Gap of an XYZ ferromagnet at its factorizing field on the centred square lattice

Spins ½ sit on the centred square lattice (each corner site has 4 axial bonds and 4 diagonal bonds; each centre site has 4 diagonal bonds). H sums a term h over the bonds: P + 3Q on axial bonds and (1/2)P + (3/2)Q on diagonal bonds, where P projects on 3|↑↑⟩ − 5|↓↓⟩ and Q on the singlet. Bound the least nonzero level Δ in the limit of large tori.

All bounds are rounded outwards (lower ones down, upper ones up). The percentage width comes from the printed bounds.

In Pauli matrices, h = 1 − (33/34)XX′ − (9/17)YY′ − (1/2)ZZ′ − (2/17)(Z + Z′) on axial bonds and h = 1/2 − (33/68)XX′ − (9/34)YY′ − (1/4)ZZ′ − (1/17)(Z + Z′) on diagonal bonds. The two uniform products of |↑⟩ ± (√15/5)|↓⟩ have zero energy, and overlap by 1/4 per site.

Upper bounds. Call one ground state's spin 0 and the orthogonal spin 1. Then h on axial bonds gives 01 the energy 33/17 and 11 the energy 2/17, with amplitude −18/17 for 01 ↔ 10 and −√15/17 for 01 ↔ 11; h on diagonal bonds gives 01 the energy 33/34 and 11 the energy 1/17, with amplitude −9/17 for 01 ↔ 10 and −√15/34 for 01 ↔ 11. Waves of a few flips become orthogonal to both ground states on large tori. One flip spread evenly over all sites costs 2 × 15/17 + 4 × 15/34 = 60/17. The normalized uniform waves of one flip on corner sites, one flip on centre sites, two on axial bonds and two on diagonal bonds have the matrix [[126/17,−36/17,−2√30/17,−√15/17], [−36/17,66/17,0,−√15/17], [−2√30/17,0,332/17,−18√2/17], [−√15/17,−√15/17,−18√2/17,196/17]], whose lowest level gives Δ ≤ 2.874. The best one-flip Bloch wave found gives Δ ≤ 2.891. Bloch waves of all configurations within 1, 2, 3 moves of one flip (8, 50, 323 per cell, 0.2 s) give 2.874, 2.871, 2.870, and 99.7% of the best one's weight is on single flips. Allowing up to 4 moves gains nothing in the first 4 digits.

Lower bounds come from H² ≥ γH. In H², products of disjoint bonds are ≥ 0, and adjacent ones obey {h,h′} ≥ −c(h + h′), with c set by the worse parity sector of three spins:
axial then axial, on ↓↑↑, ↑↓↑, ↑↑↓, ↓↓↓: h + h′ = [[60,−51,0,−15], [−51,102,−51,0], [0,−51,60,−15], [−15,0,−15,50]]/34, {h,h′} = [[459,−1530,1413,−570], [−1530,2601,−1530,765], [1413,−1530,459,−570], [−570,765,−570,625]]/578, c = 159/170
axial then diagonal, on ↓↑↑, ↑↓↑, ↑↑↓, ↓↓↓: h + h′ = [[111,−102,0,−15], [−102,153,−51,0], [0,−51,69,−30], [−15,0,−30,75]]/68, {h,h′} = [[459,−1530,1413,−570], [−1530,2601,−1530,765], [1413,−1530,459,−570], [−570,765,−570,625]]/1156, c = 0.6668 ≤ 0.667
diagonal then diagonal, on ↓↑↑, ↑↓↑, ↑↑↓, ↓↓↓: h + h′ = [[60,−51,0,−15], [−51,102,−51,0], [0,−51,60,−15], [−15,0,−15,50]]/68, {h,h′} = [[459,−1530,1413,−570], [−1530,2601,−1530,765], [1413,−1530,459,−570], [−570,765,−570,625]]/2312, c = 159/340
Also h ≤ h² ≤ 3h on axial bonds and (1/2)h ≤ h² ≤ (3/2)h on diagonal bonds. So the weakest bonds, the axial ones, are left with γ = 1 − 6 × 159/170 − 8 × 0.667 ≈ −9.9, which proves nothing.

Knabe's argument squares the star of bonds at each site, which counts each adjacent pair once and each h² twice. The star of 8 at corner sites has gap ≥ 0.799 and the star of 4 at centre sites has gap ≥ 0.561 (a root of 578x⁴ − 5644x³ + 17469x² − 17991x + 5535). Then the weakest bonds, the axial ones, are left with γ = 0.799 + 0.799 − 3 ≈ −1.4, which proves nothing.
The triangles of bonds have gap (66 − √1054)/34 ≥ 0.986. Square each instead, correct the count of h², and pay c for the adjacent pairs left over. Then the weakest bonds, the axial ones, are left with γ = 2 × 0.986 − 3 − 6 × 159/170 − 4 × 0.667 ≈ −9.3, which proves nothing.

A semidefinite program instead splits H² − γH, sharing out its nearby products and each P and Q among clusters so that every cluster's operator is ≥ 0:
clusters added | shapes so far | unknown weights | Δ ≥ | seconds
three connected sites | 7 | 18 | fails (≈ −1.5) | 0.03
a site with its neighbours and all their mutual bonds | 9 | 54 | 2.818 | 5
loops of 3 and 4 sites | 10 | 58 | 2.818 | 5
all connected sets of 4 | 31 | 245 | 2.818 | 5
all connected sets of 5 | 123 | 1630 | 2.833 | 15
two loops with a common bond, up to 7 sites | 124 | 1644 | 2.840 | 20
Without the products of disjoint bonds, the last row would give 1.92.

So 2.840 ≤ Δ ≤ 2.870, a width of 1.0% of the upper bound.